Three protons and four neutrons in the 0h11/2 shell with pairing and a quadrupole force: bounds on the lowest I = 41/2, T = 1/2 level

Three protons and four neutrons occupy one j = 11/2 orbit, a finite basis of 24 states. In MeV,
H = −2 n₀ − 0.92 n₁ − 0.76 n₂ − 0.53 n₃ − 0.27 n₄ + 0.01 n₅ + 0.26 n₆ + 0.44 n₇ + 0.51 n₈ + 0.4 n₉ + 0.05 n₁₀ − 0.6 n₁₁,
where n_J counts the pairs of angular momentum J = 0, …, 11 (isospin 1 for even J, 0 for odd). The pair energies are those of a quadrupole–quadrupole attraction, rounded, with a further 1 MeV of attraction for J = 0. Bound E, the lowest of the 36 levels with total spin I = 41/2 and isospin T = 1/2.

Bounds are rounded outwards (lower ones down, upper ones up), and the certificate's collected terms down. Gaps and percentages come from the printed numbers.

⟨H⟩ depends only on the mean n_J ≥ 0, so minimizing it under any conditions that every state obeys bounds E from below. There are 7·6/2 = 21 pairs, so E ≥ 21·(−2) = −42. Written as a sum over pairs, T² fixes Y = n₀ + n₂ + n₄ + n₆ + n₈ + n₁₀ at T(T + 1)/2 + 3·7·5/8 = 27/2. Likewise I² fixes X = 2 n₁ + 6 n₂ + 12 n₃ + 20 n₄ + 30 n₅ + 42 n₆ + 56 n₇ + 72 n₈ + 90 n₉ + 110 n₁₀ + 132 n₁₁ at I(I + 1) + 7·5·j(j + 1) = 1763/4 + 5005/4 = 1692. These sum rules give −18.42, at n₀ ≈ 7.12, n₁₀ = 351/55 and n₁₁ = 15/2.

The square of the rank-k multipole operator (k = 2, …, 11) can't be negative. Recoupled into pairs, it is G_k = 7 + 2 Σ R_k(J) n_J ≥ 0, with R_k(J) = −12(−1)^J{11/2 11/2 J; 11/2 11/2 k} (a 6j symbol). The isovector one (k ≥ 1) is G′_k = 21 + 2 (Σ_(J even) − 3 Σ_(J odd)) R_k(J) n_J ≥ 0. The SO(5) quasi-spin Casimir gives n₀ = [(7 − v)(23 − v)/4 + t(t + 1) − 3/4]/12 at seniority v and reduced isospin t. State counting allows (v, t) = (5, 3/2), (5, 1/2) and (7, 1/2), with n₀ = 1, 3/4 and 0, so n₀ ≤ 1.

Of these 22 inequalities the minimum violates nine. Each step imposes the violated one that raises the bound most. Only the closest runners-up are named, and bounds come from the unrounded minima.
1. Imposing n₀ ≤ 1 gives E ≥ −11.12, at n₀ = 1, n₂ ≈ 6.47, n₁₀ ≈ 6.03 and n₁₁ = 15/2. In its place, G₅ (which was −10) would give −12.88, G₃ (which was −7.3) would give −14.08 and G₁₁ (which was −7.2) would give −14.67.
2. G′₁ = 21 − (286 n₀ − 834 n₁ + 262 n₂ − 714 n₃ + 206 n₄ − 498 n₅ + 118 n₆ − 186 n₇ − 2 n₈ + 222 n₉ − 154 n₁₀ + 726 n₁₁)/143 is −24.4 there. Imposing G′₁ ≥ 0 gives E ≥ −9.96, at n₀ = 1, n₁ ≈ 1.68, n₂ ≈ 4.37, n₁₀ ≈ 8.13 and n₁₁ ≈ 5.82. In its place, G′₃ (which was −9.4) would give −10.25, G₁₁ (which was −2.8) would give −10.51 and G₃ (which was −1.6) would give −10.68.
3. G₃ = 7 − (6006 n₀ + 4998 n₁ + 3198 n₂ + 1006 n₃ − 1058 n₄ − 2450 n₅ − 2730 n₆ − 1722 n₇ + 294 n₈ + 2358 n₉ + 2574 n₁₀ − 2178 n₁₁)/3003 is −5.20 there. Imposing G₃ ≥ 0 gives E ≥ −8.53, at n₀ = 1, n₁ ≈ 1.68, n₂ ≈ 1.13, n₄ ≈ 3.74, n₁₀ ≈ 7.63 and n₁₁ ≈ 5.82. In its place, G₅ (which was −1.4) would give −9.68.
4. G′₂ = 21 + (10010 n₀ − 27510 n₁ + 7562 n₂ − 15990 n₃ + 2690 n₄ + 210 n₅ − 2590 n₆ + 13314 n₇ − 5110 n₈ + 12090 n₉ − 550 n₁₀ − 18150 n₁₁)/5005 is −4.46 there. Imposing G′₂ ≥ 0 gives E ≥ −8.45, at n₀ = 1, n₁ ≈ 0.201, n₂ ≈ 2.28, n₃ ≈ 1.60, n₄ ≈ 2.42, n₁₀ ≈ 7.80 and n₁₁ ≈ 5.70. In its place, G′₄ (which was −0.51) would give −8.53.
Now all 22 hold. For a certificate, subtract the conditions with rounded multipliers, collect terms, and give all 21 pairs the lowest coefficient:
H ≥ H − 0.9382 (1 − n₀) − 0.09417 G′₁ − 0.2842 G₃ − 0.01844 G′₂ − 0.5627 (Y − 27/2) − 0.004874 (X − 1692)
≥ 10.5508 − 0.9047 n₀ − 0.9047 n₁ − 0.9047 n₂ − 0.9046 n₃ − 0.9046 n₄ − 0.6969 n₅ − 0.6786 n₆ − 0.1675 n₇ − 0.3583 n₈ + 0.2861 n₉ − 0.9047 n₁₀ − 0.9046 n₁₁
≥ 10.5508 − 21·0.9047 ≥ −8.45.
Leaving out one group at a time, the linear program falls to −10.07 without the G′_k, to −9.85 without seniority and to −9.69 without the odd-rank G_k, and can spare the even-rank G_k.

Trial states in this sector bound E from above. One of greatest G₂, with n_J ≈ 0.21, 0.21, 1.47, 0.72, 1.26, 1.01, 1.04, 0.70, 2.51, 1.34, 7.00, 3.52, gives E ≤ −1.81. The best I = 41/2, T = 1/2 vector in 189 determinants (50 ms), with n_J ≈ 0.43, 0.18, 1.13, 0.77, 1.24, 1.03, 1.13, 0.71, 2.59, 1.31, 6.97, 3.49, gives E ≤ −1.91. The best vector's excess of 6.54 MeV over −8.45 comes from the certificate's terms (multiplier times value in the unrounded state), led by 1.1908·1.31 for n₉ (24%), 0.5464·2.59 for n₈ (22%), 0.09417·12.6 for G′₁ (18%), 0.2842·2.36 for G₃ (10%) and 0.9382·0.567 for (1 − n₀) (8%).

For O of the form a†a†a† (T1) or a†a†a (T2), the three-body terms of O†O + OO† ≥ 0 cancel, which leaves 61 matrix conditions on the n_J, of size ≤ 12. Step 4 violates 15, above all T2 at rank 7/2 and isospin 1/2. That one implies 8 n₀ + 22 n₁ + 10 n₂ + 9 n₃ + 17 n₄ + n₅ + 21 n₆ + 9 n₇ + 18 n₈ + 94 n₉ − 17 n₁₀ − 19 n₁₁ ≥ 0, where step 4 has −150, and this cut alone gives −7.04. With all 61, a minimum (uncertified) has n_J ≈ 1.00, 0.36, 1.01, 0.73, 2.44, 0.41, 0.84, 0.24, 1.29, 1.12, 6.92, 4.64.
conditions | E ≥ | gap | time
sum rules | −18.42 | 709% | <1 ms
linear program | −8.45 | 281% | 3 ms
+ T1 | −8.45 | 281% | 40 ms
+ T2 | −5.17 | 140% | 0.1 s
Gaps to the upper bound are shares of the 2.33 MeV of binding below 0.42, the mean energy of all T = 1/2 states. So −5.17 ≤ E ≤ −1.91 MeV, with the lower bound from the T2 row, whose own certificate isn't printed.

For 7 nucleons and I = 41/2, each isospin has its own value of Y, and so its own two lower bounds and upper bound:
T | levels | linear program | + T1, T2 | E ≤
1/2 | 36 | −8.45 | −5.17 | −1.91
3/2 | 21 | −7.32 | −4.06 | −1.87
5/2 | 3 | −4.39 | −1.64 | 1.20
The best trial state has T = 1/2, but these figures don't exclude T = 3/2 as the lowest.